Certified correlations of the spin-½ compass J₁–J₂ chain with a three-spin term

Each site n ∈ ℤ has a spin Sₙ of length ½ (ħ = 1), and

H = Σₙ [SˣₙSˣₙ₊₁ + SᶻₙSᶻₙ₊₂ + 3 (SˣₙSᶻₙ₊₁Sˣₙ₊₂ + SʸₙSᶻₙ₊₁Sʸₙ₊₂)].

Bound the mean of O = SʸₙSʸₙ₊₁, averaged over n, in every ground state, and then other correlations.

Bounds are rounded outwards (lower ones down, upper ones up). Widths come from the printed bounds.

The spectrum of O runs from −0.25 to 0.25. A matrix-product state of bond dimension χ = 48 has energy at most U = −0.6351 per site. A ground state of H is a trial state for H + tΣₙO, so if that operator's energy is at least L(t), then t⟨O⟩ ≥ L(t) − U.

For t = 2, that operator is the sum of the translates of

K = 0.6 Sˣ₁Sˣ₂ − 0.2 Sˣ₂Sˣ₃ + 0.6 Sˣ₃Sˣ₄ + 0.5 Sᶻ₁Sᶻ₃ + 0.5 Sᶻ₂Sᶻ₄ + 1.5 (Sˣ₁Sᶻ₂Sˣ₃ + Sʸ₁Sᶻ₂Sʸ₃) + 1.5 (Sˣ₂Sᶻ₃Sˣ₄ + Sʸ₂Sᶻ₃Sʸ₄) + 0.9 Sʸ₁Sʸ₂ + 0.2 Sʸ₂Sʸ₃ + 0.9 Sʸ₃Sʸ₄.

The sectors of K begin at −1.0131 for even parity under Π(−1)^(s − m) and −0.773 for odd. So ⟨O⟩ ≥ (−1.014 + 0.6351)/2 ≥ −0.190.

Averaged over translations, any state's density matrix on S₁…S₇ has equal marginals on its first and last six spins. Minimizing the energy over all such matrices, at round values of t picked with hindsight from the optimization below, gives:

t | L(t) | ⟨O⟩
−5 | −1.343 | ≤ 0.142
−2 | −0.832 | ≤ 0.099
−1 | −0.742 | ≤ 0.107
0.5 | −0.690 | ≥ −0.110
1 | −0.704 | ≥ −0.069
2 | −0.779 | ≥ −0.072

With t optimized for each side, and shown rounded, the interval closes as follows. Each row rests on separate certificates, which are not printed. Widths are fractions of the operator's spectral range.

cluster | L(0) | best t (lower, upper) | ⟨O⟩ | width | time
S₁S₂S₃ | −1.026 | 3.8, −3.8 | −0.222 to 0.192 | 83% | 0.04 s
S₁…S₄ | −1.013 | 3.49, −4.48 | −0.126 to 0.150 | 55% | 0.05 s
S₁…S₅ | −0.705 | 1.84, −1.54 | −0.084 to 0.103 | 37% | 0.06 s
S₁…S₆ | −0.695 | 1.34, −1.57 | −0.067 to 0.100 | 33% | 0.1 s
S₁…S₇ | −0.693 | 1.226, −1.64 | −0.066 to 0.096 | 32% | 1 s

Without any U, S₁…S₇ allows −0.25 to 0.25; with U = −0.307 (χ = 1), −0.194 to 0.206; with U = −0.455 (χ = 2), −0.145 to 0.169; with U = −0.603 (χ = 4), −0.088 to 0.114; with U = −0.6287 (χ = 8), −0.071 to 0.100.

The same method bounds other means. The last two columns, from the density matrix that gives L(0) and from the trial state, are uncertified.

operator | spectral range | proved on S₁…S₇ | width | at L(0) | trial state
SˣₙSˣₙ₊₁ | 0.5 | −0.141 to 0.026 | 33% | −0.055 | −0.074
SᶻₙSᶻₙ₊₂ | 0.5 | −0.200 to −0.072 | 26% | −0.133 | −0.117
SˣₙSᶻₙ₊₁Sˣₙ₊₂ + SʸₙSᶻₙ₊₁Sʸₙ₊₂ | 0.5 | −0.177 to −0.129 | 9.6% | −0.168 | −0.148
SᶻₙSᶻₙ₊₁ | 0.5 | −0.032 to 0.044 | 15% | 0.003 | 0.010
SʸₙSʸₙ₊₁ | 0.5 | −0.066 to 0.096 | 32% | 0.021 | 0.038
SˣₙSˣₙ₊₂ | 0.5 | −0.051 to 0.097 | 30% | 0.015 | 0.029
SʸₙSʸₙ₊₂ | 0.5 | −0.053 to 0.073 | 25% | 0.005 | 0.014
SˣₙSˣₙ₊₃ | 0.5 | −0.065 to 0.071 | 27% | 0.007 | 0.004
SᶻₙSᶻₙ₊₃ | 0.5 | −0.054 to 0.066 | 24% | −0.0003 | −0.001

The signs of ⟨SˣₙSˣₙ₊₁⟩, ⟨SᶻₙSᶻₙ₊₁⟩, ⟨SʸₙSʸₙ₊₁⟩, ⟨SˣₙSˣₙ₊₂⟩, ⟨SʸₙSʸₙ₊₂⟩, ⟨SˣₙSˣₙ₊₃⟩ and ⟨SᶻₙSᶻₙ₊₃⟩ stay open.